First stop band of a dielectric stack of three layers

An infinite stack of period 1 has thicknesses d = 0.6, 0.2 and 0.2 and permittivities ε = 2, 16 and 5. Let ν be the period over the vacuum wavelength, and λ = (2πν)². At normal incidence −(p u′)′ = λ w u, with p = 1 and w = ε. Bound the edges ν₁ and ν₂ of the first gap.

Bounds are rounded outwards (lower ones down, upper ones up). Percentages come from the printed numbers, and those after “at least” are rounded down.

The edges are the two lowest antiperiodic eigenvalues λⱼ = 1/xⱼ, and by Hadamard's theorem the period's transfer matrix has (2 + tr T)/4 = Π(1 − λxⱼ). A layer with r = d/p, m = wd and φ² = λrm multiplies (u, pu′) by [[cos φ, r sin φ/φ], [−λm sin φ/φ, cos φ]]. The running product T is a power series with exact rational coefficients, shown here cut short and rounded:

through layer | r | m | T₁₁ | T₁₂ | T₂₁ | T₂₂
1 | 0.6 | 1.2 | 1 − 0.36λ + 0.0216λ² | 0.6 − 0.072λ | −1.2λ + 0.144λ² | 1 − 0.36λ + 0.0216λ²
2 | 0.2 | 3.2 | 1 − 0.92λ + 0.20827λ² | 0.8 − 0.35733λ | −4.4λ + 2.0213λ² | 1 − 2.6λ + 0.58907λ²
3 | 0.2 | 1 | 1 − 1.9λ + 0.73553λ² | 1 − 0.964λ | −5.4λ + 3.4147λ² | 1 − 3.5λ + 1.2347λ²

The full, unrounded product has
(2 + tr T)/4 ≈ 1 − 1.35 λ + 0.4925667 λ² − 0.07182147 λ³ + 0.005624654 λ⁴ − 0.0002743551 λ⁵ + …

The xⱼ are the Green's operator's eigenvalues, all positive, and Newton's identities give its traces sₙ = Σ xⱼⁿ:
s₁ = Σr Σm/4 = 1×5.4/4 = 1.35
s₂ ≈ 1.35 s₁ − 0.4925667 × 2 ≈ 0.8373666
s₃ ≈ 1.35 s₂ − 0.4925667 s₁ + 0.07182147 × 3 ≈ 0.6809443
s₄ ≈ 1.35 s₃ − 0.4925667 s₂ + 0.07182147 s₁ − 0.005624654 × 4 ≈ 0.5812763
s₅ ≈ 1.35 s₄ − 0.4925667 s₃ + 0.07182147 s₂ − 0.005624654 s₁ + 0.0002743551 × 5 ≈ 0.5032319

Since x₁ ≤ s₁, ν₁ ≥ 0.136 (Lyapunov, Krein). The ratio sₙ/sₙ₋₁ bounds x₁ from below, being a weighted mean of the xⱼ. Likewise the roots of (s₃ − xs₂)(s₅ − xs₄) = (s₄ − xs₃)² are Ritz values, and bound x₁ and x₂ from below. From these s₂ to s₅, x² − 1.10915x + 0.207786 ≈ 0, so x₁ ≥ 0.87043 and x₂ ≥ 0.238. Each leaves less of s₅ for the other: x₁⁵ + x₂⁵ ≤ s₅, with x₂ ≤ x₁, gives x₁ ≤ 0.87141 and x₂ ≤ 0.325. The exact traces confirm all four. Without rounding, in terms of ν = 1/(2π√x), and ending at other traces, against a true gap of about 0.13631 (uncertified, from the roots of 2 + tr T):

last trace | ν₁ | ν₂ | share of the gap proved
1 | ≥ 0.136 | ≥ 0.193 | none
2 | [0.166, 0.203] | ≥ 0.197 | none
3 | [0.1696, 0.1765] | ≥ 0.220 | 31.9%
4 | [0.1703, 0.1716] | [0.244, 0.455] | 53.1%
5 | [0.170494, 0.170590] | [0.279, 0.326] | 79.5%
6 | [0.1705145, 0.1705203] | [0.299, 0.311] | 94.3%
7 | [0.1705159, 0.1705163] | [0.3052, 0.3075] | 98.8%
8 | [0.1705160, 0.1705161] | [0.30652, 0.30694] | 99.8%
9 | [0.1705160, 0.1705161] | [0.306770, 0.306849] | 99.96%

Nine traces take 24 ms and forbid 0.1705161 < ν < 0.306770, a band 57% as wide as its central frequency. By their upper bounds, the two edges supply at least 64% and 19% of s₁, and 97% and 2.8% of s₃. The travel time is Σ√(rm) ≈ 0.849 + 0.800 + 0.447, so Bragg's condition gives ν ≈ 0.239, inside the gap.